A Delsarte–Yudin test of 2 mutually unbiased bases in dimension 16 as a ground state of 1/r on ℂP¹⁵

N = 32 pure states of a system with 16 levels act as classical particles. Unit vectors x and y have the distance r = √(1 − |⟨x,y⟩|²). The energy E sums 1/r over all 496 pairs, and E₀ is its minimum. The candidate is 2 of the 17 mutually unbiased bases that are known to exist here.

Bounds are rounded outwards (lower ones down, upper ones up). Unlike other decimals, differences from a bound (also as percentages) use its printed value.

A vector is orthogonal to the 15 others of its basis, and has squared overlap 1/16 with the 16 in other bases.

With t = |⟨x,y⟩|², a pair has f(t) = 1/(1 − t)^(1/2). The zonal polynomials of ℂP¹⁵ are P₁ = (16t − 1)/15, P₂ = (153t² − 34t + 1)/120, P₃ = (1140t³ − 513t² + 54t − 1)/680, … Decimals are calculated from unrounded values, and then rounded.
t | partners n | f | P₁ | P₂ | P₃
0 | 15 | 1 | −1/15 | 1/120 | −1/680
1/16 | 16 | 1.03279556 | 0 | −9/2048 | 133/139264
So E/N = ½ Σ n f = 15.7623645. The candidate's structure factors S_k = 1 + Σ n P_k are S₁ = 0, S₂ = 135/128, S₃ = 8645/8704, so it's a 1-design. Any configuration's S_k are sums of squares, and for h = Σ c_k P_k,
2E/N = 32c₀ − h(1) + Σ n (f − h) + Σ_(k≥1) c_k S_k.
A bound needs h ≤ f and c₁, c₂, … ≥ 0.

Interpolating f at its own 0, 1/16, 1/16 gives Newton coefficients 1, 0.524728944, 0.417525669, and h = 1.03423464 + 0.554453505 P₁ + 0.327471113 P₂. It proves E₀/N ≥ 15.5896, and misses the candidate by (c₂S₂)/2 ≈ 0.173.

With S₁ = 0 the 31 partners have the mean t = 1/31, so Jensen's inequality suggests a tangent there. At t = 1/31, f = 1.01653005 and f′ = 0.52520719, so the tangent is h = 1.03241333 + 0.492381741 P₁. The slack f − h = (t − 1/31)² f⁽²⁾(ξ)/2 is nonnegative, like every derivative of f. Hence E₀/N ≥ (32c₀ − h(1))/2 ≈ (32 × 1.03241333 − 1.52479507)/2, and
15.75621 ≤ E₀/N ≤ 15.76237.

These bounds differ by 0.00616, which is 2.3% of the 0.272 saved over random positions. Of the slack, 50.3% comes from t = 0 and 49.7% from t = 1/16. The candidate is not a ground state: numerical descent reaches a verified E/N ≤ 15.75622, which is below the candidate's E/N by 0.00614, or over 99% of the gap. So 15.75621 ≤ E₀/N ≤ 15.75622.